Pairing of 10 active electrons in levels of a ring: quasi-spin bounds

Above five frozen levels, the model keeps five levels (m=±5, m=±6, m=±7, m=±8, m=±9) at ε = 0, 11, 24, 39, 56 (in model units), with room for Ω = 2, 2, 2, 2, 2 time-reversed pairs. All 10 electrons are paired (seniority 0). With p_j pairs in level j, and S₊ = Σ S_j₊ creating a pair in any state,
H = 22 p₂ + 48 p₃ + 78 p₄ + 112 p₅ − G S₊S₋, G = 3.
Bound the lowest energy E in this sector.

Bounds are rounded outwards (lower ones down, upper ones up), and the terms that go into them to the safe side. Gaps come from the printed numbers, unless stated otherwise.

The levels are quasi-spins 1, 1, 1, 1, 1, with S_j₊S_j₋ = p_j(Ω_j − p_j + 1). The Fermi sea p = (2, 2, 1, 0, 0) gives E ≤ 92 − 3·(2·1 + 2·1 + 1·2) = 74. The total quasi-spin is ≤ 5, so its Casimir gives S₊S₋ ≤ 5·6 = 30 and E ≥ 92 − 3·30 = 2. The state φ that attains 30 fills each level to 1/2, and has energy (1/2)·520 − 90 ≤ 170.00.

Schur complement. The state φ draws 5 of 10 places without replacement, so its energy variance is (5·5/9)·[42832/10 − (520/10)²] ≤ 4386.667. Orthogonal to φ the quasi-spin is ≤ 4, so S₊S₋ ≤ 4·5 and H ≥ 92 − 3·20 = 32. The lower root of (170 − E)(32 − E) = 4386.667 gives E ≥ 5.35.

Pair vibrations (RPA). Close the lowest two levels, with four pairs and energy 44. Let b = S_j₋/√Ω_j above and S_j₊/√Ω_j below. Then b†b is at most the number of excitations and [b, b†] ≤ 1, so Bogoliubov's sum of squares for true bosons, if stable, still bounds H from below. Give the bosons the coupling 2.2, and bound the other 0.8 of G by the Casimir. The modes solve
2/z + 2/(z − 22) + 2/(48 − z) + 2/(78 − z) + 2/(112 − z) = 1/2.2.
At z = 37.99 the left side is at most 0.052646 + 0.125079 + 0.199801 + 0.049988 + 0.027024 < 1/2.2, so this chemical potential is stable, and the roots below that are ≤ 4.206 and 32.114. Their shifts from the closed levels give the zero-point energy, and the extra pair counts at the chemical potential, so E ≥ 44 + 37.99 − (4.206 − 0) − (32.114 − 22) − 0.8·30 ≥ 43.67.

Two-level pieces. Write H as a sum of four pieces, each with one step of the spectrum and a share of G, so that E is at least the sum of their minima. With q pairs above level k, a piece is tridiagonal in q, for two quasi-spins that Perron–Frobenius makes maximal.
k | piece | quasi-spins | q | lowest ≥
1 | 22 q − 0.03 S₊S₋ | 1, 4 | 3 to 5 | 65.398
2 | 26 q − 1.38 S₊S₋ | 2, 3 | 1 to 5 | 8.111
3 | 30 q − 1.56 S₊S₋ | 3, 2 | 0 to 4 | −20.101
4 | 34 q − 0.03 S₊S₋ | 4, 1 | 0 to 2 | −0.602
Piece 1 has diagonal (65.4, 87.34, 109.4) and off-diagonal −0.03·(√40, √40). Shifted by −65.398, its pivots are 0.00200, 3.94, 44 > 0.
Piece 2 has diagonal (12.2, 29.92, 53.16, 81.92, 116.2) and off-diagonal −1.38·(√40, √72, √72, √40). Shifted by −8.111, its pivots are 4.09, 3.18, 1.92, 2.54, 78 > 0.
Piece 4 has diagonal (−0.6, 33.34, 67.4) and off-diagonal −0.03·(√40, √40). Shifted by 0.602, its pivots are 0.00200, 15.9, 68 > 0.
Summing all four, E ≥ 52.80.

Barta. No off-diagonal element of H is positive, so E is at least the least local energy Hψ/ψ of any ψ > 0. With the amplitude Π x_j^p_j on each placement of the 5 pairs, Hψ/ψ = Σ 2ε_j p_j − G[5 + (Σ p_j/x_j)(Σ (Ω_j − p_j) x_j)]. For x = 1, 0.962, 0.396, 0.163, 0.157, the five lowest of the 51 fillings p and the highest are
(0, 0, 1, 2, 2): 428 − 3·(5 + 27.5341·4.32) ≥ 56.15
(2, 0, 1, 2, 0): 204 − 3·(5 + 16.7952·2.634) ≥ 56.28
(2, 2, 1, 0, 0): 92 − 3·(5 + 6.605·1.036) ≥ 56.47
(0, 0, 2, 2, 1): 364 − 3·(5 + 23.6899·4.081) ≥ 58.96
(1, 0, 2, 2, 0): 252 − 3·(5 + 18.3205·3.238) ≥ 59.03
(0, 2, 1, 0, 2): 316 − 3·(5 + 17.3432·2.722) ≥ 159.37
So E ≥ 56.15.

The projected BCS state (S₁₊ + 0.64 S₂₊ + 0.22 S₃₊ + 0.066 S₄₊ + 0.036 S₅₊)⁵|0⟩/5! has a squared norm of about 0.0222, the t⁵ coefficient of (1 + t)² (1 + 0.4096 t)² (1 + 0.0484 t)² (1 + 0.004356 t)² (1 + 0.001296 t)². It has ⟨p⟩ ≈ 1.94, 1.87, 1.04, 0.116, 0.0350 and, from unrounded values, Σ 2ε_j⟨p_j⟩ ≤ 103.837 and ⟨S₊S₋⟩ ≥ 12.63577, so E ≤ 103.837 − 3·12.63577 ≤ 65.930. Barta's least and greatest local energies Hψ/ψ for a converged ψ > 0 (51 components, 20 ms) give 65.486 ≤ E ≤ 65.487, with ⟨p⟩ ≈ 1.95, 1.88, 1.03, 0.113, 0.0364. That upper bound is a gain of 8.513 on the sea, of which this projected state misses 5.2%.

The column G = 3 gives the gap from each lower bound above to 65.487, as a share of that gain. The other two use their own gains, and retuned, unrounded bounds.
method | G = 0.75 | G = 3 | G = 12 | time
Casimir | 4451% | 746% | 85% | <1 ms
Schur | 8573% | 706% | 38% | 1 ms
bosons | 49% | 256% | 58% | 90 ms
two-level pieces | 769% | 149% | 11% | 50 ms
Barta | 318% | 110% | 8.8% | 50 ms